11 repelling beads joined by 12 springs

Classical beads a to k move in three dimensions. Each of the springs ab, bc, cd, cg, ck, de, df, fg, fi, fk, gh, ij has the energy r²/2, and each of the 55 pairs of beads adds −ln r, r being their distance. Springs can cross. Enclose the lowest energy E₀.

Bounds are rounded outwards (lower ones down, upper ones up), the best c down, and energies in other dimensions up. Gaps come from the printed bounds.

For any w > 0, −ln r ≥ m(w) − wr²/2 with m = (1 + ln w)/2, and equality at w = 1/r². Giving each pair a weight w leaves Σ m(w) plus a quadratic form in the positions, with the matrix Ω = L − L(w), where L is the springs' graph Laplacian and L(w) that of the weights. So Ω ⪰ 0 proves E₀ ≥ Σ m(w).

Equal weights. The degrees are 1, 2, 4, 3, 1, 4, 3, 1, 2, 1, 2, and det(λ − L) = λ(λ² − 4λ + 2)(λ³ − 7λ² + 12λ − 3)(λ⁵ − 13λ⁴ + 58λ³ − 111λ² + 88λ − 22). Its lowest nonzero root, 0.3004, must cover the eigenvalue 11w of L(w), so w = 0.0273 (rounded down) and E₀ ≥ −71.53.

Paths. There are 12, 16, 16, 8, 2, 1 pairs at graph distances D = 1, 2, 3, 4, 5, 6. Try w = c/D². By Cauchy–Schwarz a pair's r² is at most D times the sum of r² along a shortest path, so it loads each spring there by c/D, shared equally among such paths. The loads, divided by c, are
bc fi: 1 + 4/2 + 6/3 + 4/4 + 2/5 + 1/6 = 6.5667
cd cg df fg: 1 + (10/3)/2 + (25/6)/3 + (5/2)/4 + (2/3)/5 + (1/3)/6 = 4.8694
de gh: 1 + 2/2 + 4/3 + 3/4 = 4.0833
ab ij: 1 + 1/2 + 3/3 + 3/4 + 1/5 + 1/6 = 3.6167
ck fk: 1 + (7/3)/2 + (8/3)/3 + 1/4 + (2/3)/5 + (1/3)/6 = 3.4944
Loads up to 1 keep Ω ⪰ 0, so c ≈ 0.1523. The unrounded c gives m ≈ −0.4410, −1.1342, −1.5396, −1.8273, −2.0504, −2.2328 and E₀ ≥ −69.03. Testing Ω directly allows c = 0.2278, for −57.95.

Free weights. E is convex in the Gram matrix of the beads, so its minimum in 10 dimensions is easy to find, and its unrounded distances give the best w, here rounded down.
pairs | D | r | w | m
ab ij | 1 | 1.793 | 0.311 | −0.0840
bc fi | 1 | 2.875 | 0.12 | −0.5601
cd cg df fg | 1 | 2.189 | 0.208 | −0.2851
ck fk | 1 | 1.617 | 0.382 | 0.0188
de gh | 1 | 1.954 | 0.261 | −0.1716
ac fj | 2 | 4.668 | 0.0459 | −1.0406
bd bg di gi | 2 | 4.660 | 0.046 | −1.0396
bk ik | 2 | 4.272 | 0.0548 | −0.9520
ce ch ef fh | 2 | 3.888 | 0.0661 | −0.8583
cf | 2 | 2.845 | 0.123 | −0.5478
dg | 2 | 3.080 | 0.105 | −0.6269
dk gk | 2 | 2.081 | 0.23 | −0.2348
ad ag dj gj | 3 | 6.374 | 0.0246 | −1.3525
ak jk | 3 | 6.030 | 0.0275 | −1.2968
be bh ei hi | 3 | 5.719 | 0.0305 | −1.2450
bf ci | 3 | 5.702 | 0.0307 | −1.2417
dh eg | 3 | 4.948 | 0.0408 | −1.0995
ek hk | 3 | 3.972 | 0.0633 | −0.8799
ae ah ej hj | 4 | 7.214 | 0.0192 | −1.4764
af cj | 4 | 7.490 | 0.0178 | −1.5143
bi | 4 | 8.521 | 0.0137 | −1.6452
eh | 4 | 6.709 | 0.0222 | −1.4038
ai bj | 5 | 10.294 | 0.00943 | −1.8319
aj | 6 | 12.059 | 0.00687 | −1.9903
Ω has the diagonal 0.494, 1.307, 2.732, 1.806, 0.381, 2.732, 1.806, 0.381, 1.307, 0.494, 0.485, and exact elimination finds only the positive pivots 0.494, 0.346, 0.805, 1.33, 0.05, 0.661, 0.412, 0.002, 0.09, 0.002. So E₀ ≥ −53.019. Weights of 14 digits (<0.01 s) give −52.970084, and with the best of 150 descents in 3D,
−52.970084 ≤ E₀ ≤ −52.970083.

Relative to the spring energy, which the virial theorem fixes at 27.5, the gap is 67% with equal weights, 58% with paths, 18% with the best c and under 0.0001% with free weights. The relaxed optimum spans 3 dimensions (numerically), with Σx² = 113, 27.2, 6.56 along its principal axes. The best energies found in 1D (−36.6331) and in 2D (−52.8260) obey the same bound.